Random pinning in a harmonic striped square lattice: the zero-point energy

Atoms of mass 1 (A) and 2 (B) on the infinite striped square lattice (rows of A sites alternate with rows of B sites) have one displacement x each. An A site (1/2 of all) has 2 AA bonds and 2 AB bonds, and a B site has 2 AB bonds and 2 BB bonds. A bond costs ½K(x_i − x_j)², with K = 1 (AA), 2 (AB) and 1 (BB), and each A site has a tether ½x². Independently, with probability 1/2, each tether is removed.
Bound the quantum ground-state energy per atom, e, with ħ = 1.

Bounds and ranges, including those in percent, are rounded outwards (lower ends down, upper ends up). Gaps and other percentages come from the printed bounds.

Let ξ = 1 or 0 be the factor on a tether's stiffness, so that ξ_k = ⟨ξᵏ⟩ = 1/2 for every k ≥ 1. With D the force-constant matrix in mass-weighted coordinates, e = ½ tr √D per atom. This is 1.055869 to 1.055870 if every ξ = 1, and 0.998302 to 0.998343 if every ξ = 0. It is jointly concave in the ξ's and, as a trace norm, jointly convex in their square roots. By Jensen's inequality, the uniform crystal with ξ = 1/2 gives e ≤ 1.0283, and that with ξ = 1/4 = ⟨√ξ⟩² gives e ≥ 1.0136. Raising one ξ lowers D^(−1/2), and with it the slope of e in any other, so e is also concave in the probability. Two pure domains thus give e ≥ 1/2 × 1.055869 + 1/2 × 0.998302 ≥ 1.0270.

At most μ₀ = 1 mode per atom can have ω > 0. The moments μ_k = tr Dᵏ per atom are sums over closed walks on the atoms. Staying has the weight (6 + ξ)/m on A and 6/m on B, and stepping along a bond −K/m. Using one tether j times brings a factor ξ_j:
μ₁ = 9/2 + ½ξ₁ = 19/4
μ₂ = 111/4 + 6ξ₁ + ½ξ₂ = 31
μ₃ = 783/4 + 63ξ₁ + 9ξ₂ + ½ξ₃ = 232
μ₄ = 23635/16 + 624ξ₁ + 120ξ₂ + 2ξ₁² + 12ξ₃ + ½ξ₄ = 29695/16

Now 2e sums ω over the modes, and μ_k sums ω²ᵏ. By Hölder's inequality, e ≤ ½√(μ₀μ₁) ≤ 1.0898 and e ≥ ½√(μ₁³/μ₂) ≥ 0.9296. Polynomials that are nonnegative for ω ≥ 0 and have no odd power beyond ω, summed over the modes, do better:
(ω − 1.5)²(ω − 3)²(ω² + 9ω + 24.75) = ω⁶ − 27ω⁴ + 379.6875ω² − 820.125ω + 501.1875 ≥ 0, so 1640.25e ≤ 501.1875μ₀ + 379.6875μ₁ − 27μ₂ + μ₃, or e ≤ 1.0363.
ω(ω − 2)²(ω − 3)²(31ω³ + 310ω² + 1111ω + 1500) = 31ω⁸ − 842ω⁶ + 8623ω⁴ − 50004ω² + 54000ω ≥ 0, so 108000e ≥ 50004μ₁ − 8623μ₂ + 842μ₃ − 31μ₄, or e ≥ 1.0001.

Such polynomials with n double roots need the moments up to μ_2n, and the best roots are Gauss nodes. The moments are exact, from an expansion in the fluctuations of ξ with the listed number of terms.
n | μ_2n/μ_(2n−1) | terms | e ≥ | e ≤ | gap/upper bound | seconds from n − 1 to n
2 | 8.00 | 35 | 1.004 | 1.036 | 3.1% | 0.003
3 | 8.53 | 93 | 1.0190 | 1.0300 | 1.1% | 0.003
4 | 8.82 | 231 | 1.0233 | 1.0283 | 0.49% | 0.005
5 | 9.01 | 553 | 1.02543 | 1.02780 | 0.23% | 0.006
6 | 9.15 | 1293 | 1.02631 | 1.02760 | 0.13% | 0.01
8 | 9.34 | 6764 | 1.02705 | 1.02747 | 0.041% | 0.05
10 | 9.47 | 33994 | 1.027294 | 1.027437 | 0.014% | 0.3
12 | 9.56 | 166841 | 1.027376 | 1.027429 | 0.0052% | 2
14 | 9.62 | 806085 | 1.027406 | 1.027427 | 0.0020% | 9
16 | 9.67 | 3852809 | 1.027417 | 1.027426 | 0.00088% | 53
In all, 1.027417 ≤ e ≤ 1.027426.

The random mixture lies 0.030% to 0.034% above two pure domains. At other probabilities, with n = 15:
probability | μ₁ | μ₂ | e ≥ | e ≤ | excess over domains
0.1 | 4.95 | 33.6 | 1.050211 | 1.050214 | 0.008% to 0.010%
0.25 | 4.875 | 32.625 | 1.041697 | 1.041702 | 0.020% to 0.022%
0.75 | 4.625 | 29.375 | 1.012964 | 1.013008 | 0.023% to 0.032%
0.9 | 4.55 | 28.4 | 1.004164 | 1.004261 | 0.006% to 0.021%